Order of two Bloch levels at Γ in a hexagonal lattice with space group P6̄2c

A particle in the infinite continuum has H = −∇² + V, with

V = 0.6 C₁ − 0.2 C₂
C₁ = [sin x − sin y − sin(x − y)] sin z
C₂ = sin(3x − 2y) + sin(3x − y) − sin(2x − 3y) − sin(2x + y) − sin(x − 3y) − sin(x + 2y)

The coordinates are the phases bᵢ·r of the cell's reciprocal basis, so ∇² = ∂x² + ∂x∂y + ∂y² + 1.5∂z², with energies in units of ħ²b₁²/2m. Reciprocal vectors G = (h, j, l) have integer entries, and |G|² = h² + hj + j² + 1.5l².

At Bloch vector k = (0, 0, 0), sector A is even under (x, y, z) → (−x, −x + y, z + π) and (−x + y, −x, −z + π). Sector B is even under (−y, x − y, −z + π), and odd under (−x, −x + y, z + π). Bound their lowest levels, E_A and E_B, and Δ = E_B − E_A.

Bounds are rounded outwards (lower ones down, upper ones up), and each term in a sum's upper bound is rounded up. Percentages and bounds on Δ come from the printed numbers.

Term by term V ≥ −(0.6×3 + 0.2×6) = −3, and subdividing the cell proves V ≥ v = −1.56.

Sector A has symmetrized waves of kinetic energy 0, 1, 2.5, …, of which three are needed.

function | kinetic energy t | mean square
f₁ = 1 | 0 | 1
f₂ = [sin x − sin y − sin(x − y)] sin z | 2.5 | 3/4
f₃ = sin(3x − 2y) + sin(3x − y) − sin(2x − 3y) − sin(2x + y) − sin(x − 3y) − sin(x + 2y) | 7 | 3

C₁f₁ = f₂
C₂f₁ = f₃
Vf₁ = 0.6 f₂ − 0.2 f₃

So f₁ has energy θ = 0, and squared couplings (after normalization) w₂ = 0.6²×(3/4) = 0.27 and w₃ = 0.2²×3 = 0.12. W = V − v is nonnegative with mean 1.56 in f₁, so Cauchy–Schwarz gives W ≥ |Wf₁⟩⟨Wf₁|/⟨f₁, Wf₁⟩ (Aronszajn). This rank-one term lifts the lowest level of −∇² + v from −1.56 to at least E, for any E between that and the next level, −0.56, at which Σ w/(t + v − E) ≤ 1.56²/(E + 1.56) − 1.56. At E = −0.57 the left side is 0.27/1.51 + 0.12/6.01 ≤ 0.179 + 0.020 = 0.199 and the right is at least 0.898, so E_A ≥ −0.57. V averages 0 in f₂, so f₁ + u f₂ has energy (0.9 u + 1.875 u²)/(1 + 0.75 u²), and u = −0.23 gives E_A ≤ −0.10.

Sector B starts at t = 1, 1.5, 2.5, …, of which seven are needed.

function | t | mean square
g₁ = sin x − sin y − sin(x − y) | 1 | 3/2
g₂ = sin z | 1.5 | 1/2
g₃ = [cos x + cos y + cos(x − y)] sin z | 2.5 | 3/4
g₄ = [cos(2x − y) + cos(x − 2y) + cos(x + y)] sin z | 4.5 | 3/4
g₅ = [cos 2x + cos 2y + cos(2x − 2y)] sin z | 5.5 | 3/4
g₆ = cos(3x − 2y) − cos(3x − y) − cos(2x − 3y) + cos(2x + y) + cos(x − 3y) − cos(x + 2y) | 7 | 3
g₇ = cos(4x − 3y) − cos(4x − y) − cos(3x − 4y) + cos(3x + y) + cos(x − 4y) − cos(x + 3y) | 13 | 3

C₁g₁ = (3/2) g₂ − g₃ + g₄ − (1/2) g₅
C₂g₁ = −(1/2) g₆ + (1/2) g₇
Vg₁ = 0.9 g₂ − 0.6 g₃ + 0.6 g₄ − 0.3 g₅ + 0.1 g₆ − 0.1 g₇

Here θ = 1, and w₂ = 0.9²/3 = 0.27, w₃ = 0.6²/2 = 0.18, w₄ = 0.6²/2 = 0.18, w₅ = 0.3²/2 = 0.045, w₆ = 0.1²×2 = 0.02 and w₇ = 0.1²×2 = 0.02. Now W has mean 1.56, and E = −0.14 lies between −0.56 and −0.06. The sum is 0.27/0.08 + 0.18/1.08 + 0.18/3.08 + 0.045/4.08 + 0.02/5.58 + 0.02/11.58 ≤ 3.375 + 0.167 + 0.059 + 0.012 + 0.004 + 0.002 = 3.619, against 1.56²/0.42 − 1.56 ≥ 4.234, so E_B ≥ −0.14. V averages 0 in g₂, so g₁ + u g₂ has energy (1 + 0.6 u + 0.5 u²)/(1 + (1/3) u²), and u = −1.1 gives E_B ≤ 0.68.

So far −0.04 ≤ Δ ≤ 1.25, which leaves the order open. Now let P project on a sector's n functions of least kinetic energy, listed above or not. Ritz's upper bound ignores the rest. Schur's lower bound keeps the couplings to them, but lowers V to −1.56 among them. Aronszajn's lowers W = V + 1.56 ≥ 0 to WP(PWP)⁻¹PW, and also bounds the second level, which Temple's inequality needs.

sector | n | Ritz (upper) | Schur | Aronszajn | Temple | (upper − best lower)/splitting | time
A | 1 | 0.00 | −0.57 | −0.57 | no bound | 84% | 3 ms
A | 3 | −0.110 | −0.139 | −0.137 | −0.256 | 4.0% | 6 ms
A | 7 | −0.113 | −0.136 | −0.135 | −0.239 | 3.3% | 4 ms
A | 16 | −0.13034 | −0.13064 | −0.13064 | −0.13365 | 0.044% | 4 ms
A | 37 | −0.1305965 | −0.1306056 | −0.1306055 | −0.1307957 | 0.0013% | 9 ms
B | 1 | 1.00 | −0.31 | −0.14 | no bound | 169% | 3 ms
B | 3 | 0.604 | 0.519 | 0.526 | 0.352 | 12% | 4 ms
B | 7 | 0.562 | 0.539 | 0.540 | 0.455 | 3.3% | 4 ms
B | 19 | 0.54440 | 0.54412 | 0.54412 | 0.54162 | 0.041% | 5 ms
B | 42 | 0.5441569 | 0.5441522 | 0.5441522 | 0.5440719 | 0.00070% | 8 ms

Hence 0.6747487 ≤ Δ ≤ 0.6747624, and A is lower. Among all the levels at this k (uncertified), E_A is band 1 and E_B is band 2.

First-order perturbation theory gives Δ = 1. Second order gives 0 − 0.27/2.5 − 0.12/7 ≈ −0.12514 for A, which is provably too high, by about 0.81% of |Δ|. For B it gives 1 − 0.27/0.5 − 0.18/1.5 − 0.18/3.5 − 0.045/4.5 − 0.02/6 − 0.02/12 ≈ 0.27357, which is provably too low, by about 40% of |Δ|.

Against E_A ≈ −0.13060, at n = 7 the Ritz value, −0.11353, is 0.01707 too high and the Schur bound, −0.13517, is 0.00457 too low. The omitted part of the state has mean kinetic energy 7.0 and mean potential −0.1 (uncertified), where the bound assumes −1.56. Giving every omitted function the least of their kinetic energies, 6, makes the Schur bound −0.14013, which multiplies its error by 2.1. Using the floor −3 instead makes the Schur bound −0.14274, which multiplies its error by 2.7.